Barta's rule for hard-core bosons on two tetrahedra that share an edge

The bonds ⟨ij⟩ are 1–2, 1–3, 1–4, 2–3, 2–4, 3–4, 3–5, 3–6, 4–5, 4–6, 5–6. N bosons, at most one to a site, have H = Σ [V nᵢnⱼ + t(bᵢ†bⱼ + bⱼ†bᵢ)]. Does Barta's rule, that E₀ ≥ min Hψ/ψ for positive ψ, apply to the lowest level E₀ of the sector named? Enclose that level.
  (a) N = 2; t = 3 on 1–2, 5–6 and 1 elsewhere; V = 3 on 3–4 and −1 elsewhere; even under the site swap (1 2)(3 4)(5 6), even under the site swap (1 5)(2 6)(3 4) and even under the site swap (1 6)(2 5)(3 4)
  (b) N = 2; t = 1; V = −4; even under the site swap (1 2)(3 4)(5 6), even under the site swap (1 5)(2 6)(3 4) and even under the site swap (1 6)(2 5)(3 4)
  (c) N = 2; t = 2; V = 1; even under the site swap (1 2)(3 4)(5 6), even under the site swap (1 5)(2 6)(3 4) and even under the site swap (1 6)(2 5)(3 4)

Bounds are rounded outwards (lower ones down, upper ones up). Percentages come from the rounded numbers as printed.

(a) The amplitudes (with their weights) are ψ₁ on 110000 (2), ψ₂ on 101000 (8), ψ₃ on 100010 (2), ψ₄ on 100001 (2), ψ₅ on 001100 (1). The weight w counts the configurations that share an amplitude, up to a sign. H is symmetric for the squared norm Σ wψ², and ⟨H⟩ = Σ wψ(Hψ)/Σ wψ². Now
  (Hψ)₁ = −ψ₁ + 4ψ₂
  (Hψ)₂ = ψ₁ + 3ψ₂ + ψ₃ + ψ₄ + ψ₅
  (Hψ)₃ = 4ψ₂ + 6ψ₄
  (Hψ)₄ = 4ψ₂ + 6ψ₃
  (Hψ)₅ = 8ψ₂ + 3ψ₅
The rule needs every off-diagonal element of H to be negative or zero. Around ψ₃ → ψ₂ → ψ₄ → ψ₃ the elements are 4, 1, 6. An odd number are positive, and changing the signs of amplitudes keeps the elements' product. So they cannot all be made negative, and the rule does not apply.

For an upper bound, ψ = (0, 0, 1, −1, 0) has Hψ = (0, 0, −6, 6, 0) and ⟨H⟩ = (−12 − 12)/(2 + 2) = −6. Yet (1, 2, 2, 2, 3) goes to (7, 14, 20, 20, 25), from which the rule would give the false E₀ ≥ 7.

Making every off-diagonal element negative can only lower E₀, as replacing ψ by |ψ| shows, and then the rule holds. That matrix maps (1, 1, 4, 4, 1) to (−5, −7, −28, −28, −5), so E₀ ≥ −7. Completing squares keeps the signs:
  ⟨ψ|H + 6|ψ⟩ = (2/5)(5ψ₁ + 4ψ₂)² + (1/9)(8ψ₂ + 9ψ₅)² + (4/3)(2ψ₂ + 3ψ₃ + 3ψ₄)² + (2392/45)ψ₂² ≥ 0,
so E₀ ≥ −6. The bounds meet, so E₀ = −6.

(b) Now
  (Hψ)₁ = −4ψ₁ + 4ψ₂
  (Hψ)₂ = ψ₁ − 2ψ₂ + ψ₃ + ψ₄ + ψ₅
  (Hψ)₃ = 4ψ₂ + 2ψ₄
  (Hψ)₄ = 4ψ₂ + 2ψ₃
  (Hψ)₅ = 8ψ₂ − 4ψ₅
Around ψ₃ → ψ₂ → ψ₄ → ψ₃ the elements are 4, 1, 2, so again the rule does not apply.

For an upper bound, ψ = (6, −4, 2, 2, 11) has Hψ = (−40, 29, −12, −12, −76) and ⟨H⟩ = (−480 − 928 − 48 − 48 − 836)/(72 + 128 + 8 + 8 + 121) = −2340/337 ≤ −6.9436. Yet (1, 2, 3, 3, 2) goes to (4, 5, 14, 14, 8), from which the rule would give the false E₀ ≥ 5/2.

With its off-diagonal elements made negative, H maps (5, 4, 3, 3, 10) to (−36, −29, −22, −22, −72), so E₀ ≥ −22/3 ≥ −7.3334. Better,
  ⟨ψ|H + 7|ψ⟩ = (2/3)(3ψ₁ + 4ψ₂)² + (1/3)(8ψ₂ + 3ψ₅)² + 8(ψ₂ + ψ₃ + ψ₄)² + (2/3)(3ψ₃ − 2ψ₄)² + (10/3)ψ₄² ≥ 0,
so E₀ ≥ −7.

Hence −7 ≤ E₀ ≤ −6.9436, a gap of 1.9% of the trial energy's depth below the best unsymmetrized configuration (at −4). Numerically (uncertified) E₀ ≈ −6.9547, so the lower bound has 80% of the slack.

(c) Now
  (Hψ)₁ = ψ₁ + 8ψ₂
  (Hψ)₂ = 2ψ₁ + 5ψ₂ + 2ψ₃ + 2ψ₄ + 2ψ₅
  (Hψ)₃ = 8ψ₂ + 4ψ₄
  (Hψ)₄ = 8ψ₂ + 4ψ₃
  (Hψ)₅ = 16ψ₂ + ψ₅
Around ψ₃ → ψ₂ → ψ₄ → ψ₃ the elements are 8, 2, 4, so again the rule does not apply.

For an upper bound, ψ = (6, −5, 4, 4, 12) has Hψ = (−34, 27, −24, −24, −68) and ⟨H⟩ = (−408 − 1080 − 192 − 192 − 816)/(72 + 200 + 32 + 32 + 144) = −28/5 = −5.6. Yet (1, 2, 2, 2, 2) goes to (17, 24, 24, 24, 34), from which the rule would give the false E₀ ≥ 12.

With its off-diagonal elements made negative, H maps (6, 6, 11, 11, 11) to (−42, −48, −92, −92, −85), so E₀ ≥ −92/11 ≥ −8.3637. Better,
  ⟨ψ|H + 23/4|ψ⟩ = (1/54)(27ψ₁ + 32ψ₂)² + (1/108)(64ψ₂ + 27ψ₅)² + (1/46)(32ψ₂ + 23ψ₃ + 16ψ₄)² + (7/1794)(32ψ₂ + 39ψ₄)² + (334/117)ψ₂² ≥ 0,
so E₀ ≥ −23/4.

Hence −5.75 ≤ E₀ ≤ −5.6, a gap of 2.7% of the trial energy's depth below the best unsymmetrized configuration (at 0). Numerically E₀ ≈ −5.6025, so the lower bound has 98% of the slack.